A Landau-level droplet of eight bosons at L = 11 with Coulomb repulsion: bounds from smaller clusters

Eight bosons in the plane are restricted to one Landau level, with orbitals of angular momentum 0, 1, 2, … and total angular momentum L = 11, which leaves 52 states. A pair of relative angular momentum m (even) has the energy V_m = (2m − 1)!!/(2m)!!, which is 1/r in the lowest level, scaled. Bound the least interaction energy E.

After allowing for any numerical error, bounds are rounded outwards (lower ones down, upper ones up), the certificate's constant down, and the first term of each S(x) up. Gaps come from the printed numbers.

The energy is Σ V_m n_m, where n_m ≥ 0 is the mean number of pairs with that m, so conditions on the n_m bound it from below. The m of the 28 pairs sum to 8/2 times the part of L that isn't in the centre of mass, so Σ m n_m ≤ 8·11/2 = 44, a mean m ≤ 11/7. The optimum, on the convex hull of V_m, is n₀ = 6 and n₂ = 22, with V₀ = 1 and V₂ = 3/8, so E ≥ 6·1 + 22·(3/8) → 14.25.

The guiding-centre structure factor at wave number √x is a mean square. Averaged over directions, that says S(x) = 4 exp(x/2) + Σ n_m L_m(x) ≥ 0, with Laguerre's L_m. With the first term rounded up, that optimum has S(1.5) ≈ 8.47 + 6·1.000 + 22·(−0.875) ≈ −4.8. Imposing it at 19 points up to x = 5 gives 15.26, at n₀ ≈ 7.94, n₂ ≈ 18.12 and n₄ ≈ 1.94 (rounded afterwards). The rounded certificate is V_m ≥ 0.787 − 0.113 m + 0.213 L_m(1.5) for m = 0, 2, …, 10, so E ≥ 28·0.787 − 0.113·44 − 0.213·8.47 ≥ 15.25. The unrounded certificate, which isn't printed, proves the stronger 15.26.

Clusters give another bound. Let e_k(M) be the least energy of k particles with angular momentum M. Any k of the eight have the same energy per pair as the whole, and a mean internal M ≤ 11(k − 1)/7, so the lower convex hull of e_k over all M ≤ 11 bounds that energy. Only M near the mean are listed, but the hull also takes in the others, bounded by diagonalization or by the hull for k − 1.
k = 3, mean M ≤ 22/7: for M = 0 to 8, e₃ ≥ 3, 3, 2.0625, 1.5937, 1.5937, 1.5395, 0.9897, 0.9897, 0.9259. The one internal state at M = 3 has (3 V₀ + 9 V₂)/4. The hull rests on M = 3 and 6, so E ≥ (28/3)·[(20/21)·1.5937 + (1/21)·0.9897] ≥ 14.60.
k = 4, mean M ≤ 33/7: for M = 0 to 9, e₄ ≥ 6, 5.9999, 4.7499, 4.1249, 3.4999, 3.4999, 2.9901, 2.8753, 2.4446, 2.4446. The hull rests on M = 4 and 8, so E ≥ (28/6)·[(23/28)·3.4999 + (5/28)·2.4446] ≥ 15.45.
k = 5, mean M ≤ 44/7: for M = 2 to 11, e₅ ≥ 8.4374, 7.6562, 6.8749, 6.0937, 6.0172, 5.738, 5.028, 4.8664, 4.5121, 4.5121. The hull rests on M = 5 and 8, so E ≥ (28/10)·[(4/7)·6.0937 + (3/7)·5.028] ≥ 15.78.
k = 6, mean M ≤ 55/7: for M = 3 to 11, e₆ ≥ 12.1874, 11.2499, 10.3124, 9.3749, 9.3749, 8.6885, 8.2104, 7.7166, 7.596. The hull rests on M = 6 and 10, so E ≥ (28/15)·[(15/28)·9.3749 + (13/28)·7.7166] ≥ 16.06.
k = 7, mean M ≤ 66/7: for M = 5 to 11, e₇ ≥ 15.5312, 14.4374, 13.3437, 13.3437, 12.7041, 11.9225, 11.4976. The hull rests on M = 7 and 10, so E ≥ (28/21)·[(4/21)·13.3437 + (17/21)·11.9225] ≥ 16.25.

From above, the best single configuration, in the orbitals 1⁷ 4¹ (exponents are occupations), has n₀, n₂, …, n₁₀ ≈ 12.69, 11.38, 3.94, 0, 0, 0 and, from all its unrounded n_m, E ≤ 18.03. Diagonalization gives 10.11, 14.49, 2.72, 0.67, 0.01, 1×10⁻⁵ and E ≤ 16.44.
bound | largest matrix | E ≥ | gap/16.44 | time
pairs | 1 | 14.25 | 13% | –
pairs and S(x) | 1 | 15.26 | 7.2% | 2 ms
k = 3 | 10 | 14.60 | 11% | 8 ms
k = 4 | 23 | 15.45 | 6.0% | 10 ms
k = 5 | 37 | 15.78 | 4.0% | 9 ms
k = 6 | 44 | 16.06 | 2.3% | 10 ms
k = 7 | 49 | 16.25 | 1.2% | 7 ms

For L = 8 to 13, the best of these methods, rerun at each L, put E in [18.00, 18.01], [17.48, 18.01], [16.79, 17.24], [16.25, 16.44], [15.71, 15.83], [15.17, 15.48]. So it falls strictly on reaching L = 10, 11, 12 and 13, where the lowest state can't be a centre-of-mass excitation. L = 9 is at least 0.01 above the chord from 8 to 12, so no trap term ωL makes it the ground state.